Consistent marginals for the quantum Ashkin–Teller chain

Each cell n ∈ ℤ has two spins ½, with Pauli matrices (Xₙ, Yₙ, Zₙ) and (X′ₙ, Y′ₙ, Z′ₙ), and

H = Σₙ [−XₙXₙ₊₁ − X′ₙX′ₙ₊₁ − Zₙ − Z′ₙ − 1.5 (XₙX′ₙXₙ₊₁X′ₙ₊₁ + ZₙZ′ₙ)].

Bound the ground-state energy per cell, e, by requiring a cluster's density matrix to look translation invariant.

Gaps and percentages come from the printed, rounded numbers, unless stated otherwise.

On the consecutive sites 1, 1′, 2, 2′, 3 (written 1…3), sharing each term equally among its copies gives

K = −(1/2) (X₁X₂ + X₂X₃ + Z′₁ + Z′₂) − X′₁X′₂ − (1/3) (Z₁ + Z₂ + Z₃) − (3/2) X₁X′₁X₂X′₂ − (3/4) (Z₁Z′₁ + Z₂Z′₂),

whose translates add up to H. The sectors of K begin at −4.6523 for even parity of the number of steps down from all spins up and −4.180 for odd. So e ≥ −4.653 (bounds are verified and rounded outwards). Averaged over translations, the true state has the same reduced density matrix (marginal) on sites 1, 1′, 2 and on 2, 2′, 3, and minimizing ⟨K⟩ under that condition raises the bound to −4.422. To see what matters, each row below requires one more operator to have the same mean on all its copies in the cluster. Each was picked for its gain and simplicity, from up to 13 tried at that step.

operator | copies' means in the previous optimal density matrix | e ≥ | part of the full gain so far | lost if only this row is dropped (from unrounded values)
Zₙ | 0.60, 0.56, 0.88 | −4.563 | 39% | 15%
Z′ₙZₙ₊₁ | 0.72, 0.43 | −4.479 | 75% | 7%
ZₙZ′ₙ | 0.73, 0.62 | −4.459 | 84% | 0.1%
YₙZ′ₙYₙ₊₁ | −0.16, −0.25 | −4.454 | 86% | 8%
XₙXₙ₊₁ | 0.601, 0.537 | −4.441 | 92% | 2%
YₙYₙ₊₁ | −0.280, −0.236 | −4.435 | 94% | 4%
ZₙZ′ₙZₙ₊₁ | 0.567, 0.548 | −4.430 | 97% | 2%

The multipliers of these conditions add terms that cancel between translates. Rounded, they give the certificate

K′ = −0.25 X₁X₂ − 0.75 X₂X₃ − X′₁X′₂ − 0.25 Z₁ − Z₂ + 0.25 Z₃ − 0.5 Z′₁ − 0.5 Z′₂ − 1.5 X₁X′₁X₂X′₂ − 0.75 Z₁Z′₁ − 0.75 Z₂Z′₂ + 0.25 Z′₁Z₂ − 0.25 Z′₂Z₃ + 0.75 Y₁Z′₁Y₂ − 0.75 Y₂Z′₂Y₃ − 0.25 Y₁Y₂ + 0.25 Y₂Y₃ + 0.5 Z₁Z′₁Z₂ − 0.5 Z₂Z′₂Z₃.

The sectors of K′ begin at −4.4442 for even parity and −4.341 for odd. So e ≥ −4.445. The last row's −4.430 uses the multipliers before rounding, and the full −4.422 uses all the conditions, in separate certificates.

Matrix-product states of bond dimension χ give e ≤ −4.155 (χ = 2), −4.176 (χ = 4), −4.186 (χ = 8) and −4.187 (χ = 16 to 32). The best product state found has −3.798, so the correlation energy is about 0.389. The table's three lower bounds impose no condition, equal means for the terms of H, and equal marginals. The gap from the third to −4.187 is given relative to the correlation energy.

best cluster tried of each length | states | no condition | terms of H | marginals | gap | time
1…2′ | 16 | −4.702 | −4.702 | −4.702 | 132% | 0.03 s
1…3 | 32 | −4.653 | −4.554 | −4.422 | 60% | 0.04 s
1…3′ | 64 | −4.495 | −4.402 | −4.402 | 55% | 0.04 s
1…4 | 128 | −4.490 | −4.354 | −4.304 | 30% | 0.09 s
1…4′ | 256 | −4.412 | −4.304 | −4.304 | 30% | 0.7 s

Hence −4.304 ≤ e ≤ −4.187. The lower bound comes from the marginals on sites 1…4, by a separate certificate that is not printed. On sites 1…4′, operators outside H add nothing to the digits of −4.304.

uncertified mean (a selection) | optimum on 5 spins | on 8 | trial state
XₙXₙ₊₁ | 0.618 | 0.554 | 0.523
X′ₙX′ₙ₊₁ | 0.623 | 0.554 | 0.523
Zₙ | 0.614 | 0.554 | 0.523
Z′ₙ | 0.623 | 0.554 | 0.523
XₙX′ₙXₙ₊₁X′ₙ₊₁ | 0.650 | 0.696 | 0.698
ZₙZ′ₙ | 0.647 | 0.696 | 0.698
Z′ₙZₙ₊₁ | 0.573 | 0.448 | 0.373
YₙZ′ₙYₙ₊₁ | −0.221 | −0.117 | −0.097

The optimum has entropy 0.46 bits on sites 1…3 but 1.41 on 1, 1′, 2, a drop that no translation-invariant state can have. On 1…4′ the drop is 1.3 bits.

With coefficient g on O = ZₙZ′ₙ, equal marginals within sites 1…4 and freshly optimized trial states with χ ≤ 16 give:

g | e ≥ | e ≤ | product state | gap | ⟨O⟩ at the optimum | in the trial state
−0.375 | −3.785 | −3.755 | −3.720 | 86% | 0.205 | 0.182
−0.75 | −3.893 | −3.845 | −3.740 | 46% | 0.376 | 0.298
−1.5 | −4.304 | −4.187 | −3.798 | 30% | 0.696 | 0.698
−2.25 | −4.894 | −4.808 | −4.250 | 15% | 0.855 | 0.893
−3 | −5.563 | −5.498 | −5.000 | 13% | 0.920 | 0.938